Slowest relaxation of collisions that conserve two charges

N particles react by
A + C ⇌ 2B, k = 6 forward, 4 back
A + D ⇌ B + C, k = 27 forward, 6 back
A + F ⇌ B + E, k = 6 forward, 4 back
B + D ⇌ 2C, k = 6 forward, 2 back
B + F ⇌ C + E, k = 2 forward, 2 back
C + F ⇌ D + E, k = 3 forward, 9 back
at rates k·nn′/N, or k·n(n − 1)/N for like reactants. Bound the master equation's least nonzero decay rate Δ, over all compositions, as N → ∞.

All bounds are rounded outwards (lower ones down, upper ones up). The percentage width comes from the printed bounds.

Write dp/dt = −Hp/N. Detailed balance holds at A:B:C:D:E:F = 2:3:3:1:3:3, so H is similar to a sum of positive terms hᵢⱼ, one for each pair of particles. It conserves n(B) + 2n(C) + 3n(D) − n(E) and n(B) + 2n(C) + 3n(D) + n(F). Two particles: H = [[6,−8], [−6,8]] on AC,BB; H = [[27,−6], [−27,6]] on AD,BC; H = [[6,−4], [−6,4]] on AF,BE; H = [[6,−4], [−6,4]] on BD,CC; H = [[2,−2], [−2,2]] on BF,CE; H = [[3,−9], [−3,9]] on CF,DE; and H = 0 on any other pair. So a pair term has norm 33.

Upper bounds. The fractions obey a′ = −6ac − 27ad − 6af + 4b² + 6bc + 4be, b′ = 12ac + 27ad + 6af − 8b² − 6bc − 6bd − 4be − 2bf + 2c² + 2ce, c′ = −6ac + 27ad + 4b² − 6bc + 12bd + 2bf − 4c² − 2ce − 3cf + 9de, d′ = −27ad + 6bc − 6bd + 2c² + 3cf − 9de, e′ = 6af − 4be + 2bf − 2ce + 3cf − 9de, f′ = −6af + 4be − 2bf + 2ce − 3cf + 9de. Near an equilibrium, linear observables are eigenfunctions up to an error of order 1/√N, so each nonzero eigenvalue x of the linearized dynamics is at least Δ. Among the species present, its matrix is minus the Jacobian. For absent species it is instead minus the rate matrix of one such particle in that background, which counts as lost when a reaction leaves two of them. A search for equilibria with low x gave these examples. By composition A:B:C:D:E:F,
0:0:0:0:1:0 has [[0,0,0,0,0,0], [0,4,0,0,0,0], [0,0,2,0,0,0], [0,0,0,9,0,0], [0,0,0,0,0,0], [0,0,0,0,0,0]], x³(x − 2)(x − 4)(x − 9) = 0, so Δ ≤ 2.
0:0:0:0:0:1 has [[6,0,0,0,0,0], [0,2,0,0,0,0], [0,0,3,0,0,0], [0,0,0,0,0,0], [0,0,0,0,0,0], [0,0,0,0,0,0]], x³(x − 2)(x − 3)(x − 6) = 0, so Δ ≤ 2.
1:0:0:0:9:0 has [[0,0,0,0,0,0], [0,18,0,0,0,−3], [0,0,12,0,0,0], [0,0,0,54,0,0], [0,0,0,0,0,0], [0,−18,0,0,0,3]]/5, x³(5x − 12)(5x − 21)(5x − 54) = 0, so Δ ≤ 12/5.
0:0:0:1:0:18 has [[135,0,0,0,0,0], [0,42,0,0,0,0], [0,0,54,0,−9,0], [0,0,0,0,0,0], [0,0,−54,0,9,0], [0,0,0,0,0,0]]/19, x³(19x − 42)(19x − 63)(19x − 135) = 0, so Δ ≤ 42/19.
0:0:0:0:1:1 has [[6,−4,0,0,0,0], [−6,6,−2,0,0,0], [0,−2,5,−9,0,0], [0,0,−3,9,0,0], [0,0,0,0,0,0], [0,0,0,0,0,0]]/2, x³(2x³ − 26x² + 97x − 81) = 0, so Δ ≤ 1.168.
16:12:6:1:144:72 has [[495,−708,24,432,−48,96], [−531,954,−432,−360,36,−72], [9,−216,720,−1872,3,−6], [27,−30,−312,1800,9,−18], [−432,432,72,1296,69,−138], [432,−432,−72,−1296,−69,138]]/251, so Δ ≤ 1.775.

Lower bounds. H² sums products of pair terms that coincide (≥ 0), share one particle (T) or are disjoint (R ≥ 0). If T + tR ≥ κH for n particles and some fixed t, averaging over the n-subsets of N particles gives T + tR(n − 3)/(N − 3) ≥ κH(N − 2)/(n − 2). For large N the left side is at most H², so Δ ≥ κ/(n − 2). For n = 3, κ is the least generalized eigenvalue away from the zero mode. On the worst classes of connected states on which H acts, leaving out repeated spectra:
AAC,ABB: H = [[12,−8], [−12,8]], T = [[72,−48], [−72,48]], κ = 6
ABD,ACC,BBC: H = [[33,−4,−12], [−6,16,−8], [−27,−12,20]], T = [[486,−12,−208], [−18,168,−104], [−468,−156,312]], 7κ² − 183κ + 1131 = 0, κ = 10.02
ABF,ACE,BBE: H = [[8,−2,−8], [−2,8,−8], [−6,−6,16]], T = [[48,24,−96], [24,24,−64], [−72,−48,160]], 5κ² − 56κ + 48 = 0, κ = (28 − 4√34)/5
ACF,ADE,BBF,BCE: H = [[15,−9,−8,−4], [−3,36,0,−6], [−6,0,12,−2], [−6,−27,−4,12]], T = [[144,−243,−88,2], [−81,486,48,−78], [−66,108,72,−16], [3,−351,−32,92]], 41κ³ − 1046κ² + 7349κ − 14742 = 0, κ = 3.551
ADD,BCD,CCC: H = [[54,−6,0], [−54,12,−12], [0,−6,12]], T = [[1458,−198,72], [−1782,282,−168], [324,−84,96]], κ² − 35κ + 180 = 0, κ = (35 − √505)/2
ADF,BCF,BDE,CCE: H = [[33,−6,−4,0], [−27,11,−9,−4], [−6,−3,19,−4], [0,−2,−6,8]], T = [[324,−54,−114,40], [−243,76,−30,−24], [−171,−10,228,−56], [90,−12,−84,40]], 56κ³ − 1327κ² + 8452κ − 13602 = 0, κ = 2.462
AEF,BEE: H = [[6,−8], [−6,8]], T = [[24,−32], [−24,32]], κ = 4
AFF,BEF,CEE: H = [[12,−4,0], [−12,6,−4], [0,−2,4]], T = [[72,−32,16], [−96,44,−24], [24,−12,8]], κ² − 8κ + 4 = 0, κ = 4 − 2√3
BDF,CCF,CDE: H = [[8,−4,−2], [−6,10,−9], [−2,−6,11]], T = [[24,−20,6], [−30,66,−69], [6,−46,63]], 7κ² − 66κ + 123 = 0, κ = (33 − 2√57)/7
BFF,CEF,DEE: H = [[4,−2,0], [−4,5,−18], [0,−3,18]], T = [[8,−10,36], [−20,43,−198], [12,−33,162]], κ² − 11κ + 12 = 0, κ = (11 − √73)/2
CDF,DDE: H = [[3,−18], [−3,18]], T = [[27,−162], [−27,162]], κ = 9
CFF,DEF: H = [[6,−9], [−6,9]], T = [[18,−27], [−18,27]], κ = 3
So Δ ≥ 0.535.
For n = 4, t = 1, κ is the least generalized eigenvalue away from the zero mode. On the worst classes of connected states on which H acts, leaving out repeated spectra:
AAFF,ABEF,ACEE,BBEE: H = [[24,−4,0,0], [−24,12,−4,−16], [0,−2,10,−8], [0,−6,−6,24]], T + R = [[432,−104,16,64], [−624,236,24,−384], [48,12,56,−128], [144,−144,−96,448]], 3κ³ − 121κ² + 1310κ − 2656 = 0, κ = 2.621
AEFF,BEEF,CEEE: H = [[12,−8,0], [−12,10,−6], [0,−2,6]], T + R = [[120,−96,48], [−144,120,−72], [24,−24,24]], (κ − 2)(κ − 12) = 0, κ = 2
AFFF,BEFF,CEEF,DEEE: H = [[18,−4,0,0], [−18,8,−4,0], [0,−4,7,−27], [0,0,−3,27]], T + R = [[216,−64,16,0], [−288,96,−44,108], [72,−44,94,−594], [0,12,−66,486]], κ³ − 34κ² + 308κ − 432 = 0, κ = 1.709
BFFF,CEFF,DEEF: H = [[6,−2,0], [−6,8,−18], [0,−6,18]], T + R = [[24,−20,36], [−60,104,−252], [36,−84,216]], κ² − 16κ + 36 = 0, κ = 8 − 2√7
So Δ ≥ 0.854.

Lower bounds on Δ as n grows. Knabe's version uses only the n-particle gap ε and the pair term's norm, and the other columns are κ/(n − 2):
n | largest matrix | gap ε of H ≥ | Knabe (ε − 33)/(n − 2) | t = 0 | t = 1 | t = 100 | seconds
3 | 4 | 5.255 | none | 0.535 | 0.535 | 0.535 | 0.1
4 | 6 | 6.46 | none | 0.854 | 0.854 | 0.854 | 0.2
5 | 9 | 7.678 | none | 0.942 | 0.942 | 0.942 | 0.3
7 | 18 | 10.05 | none | 1.02 | 1.02 | 1.02 | 0.7
10 | 40 | 13.55 | none | 1.071 | 1.071 | 1.071 | 2

So 1.071 ≤ Δ ≤ 1.168, a width of 8.3% of the upper bound. A worst state (uncertified) at n = 10, t = 100 has mean composition 2:2:4:2:44:46%, against 0:0:0:0:50:50% for the best equilibrium above.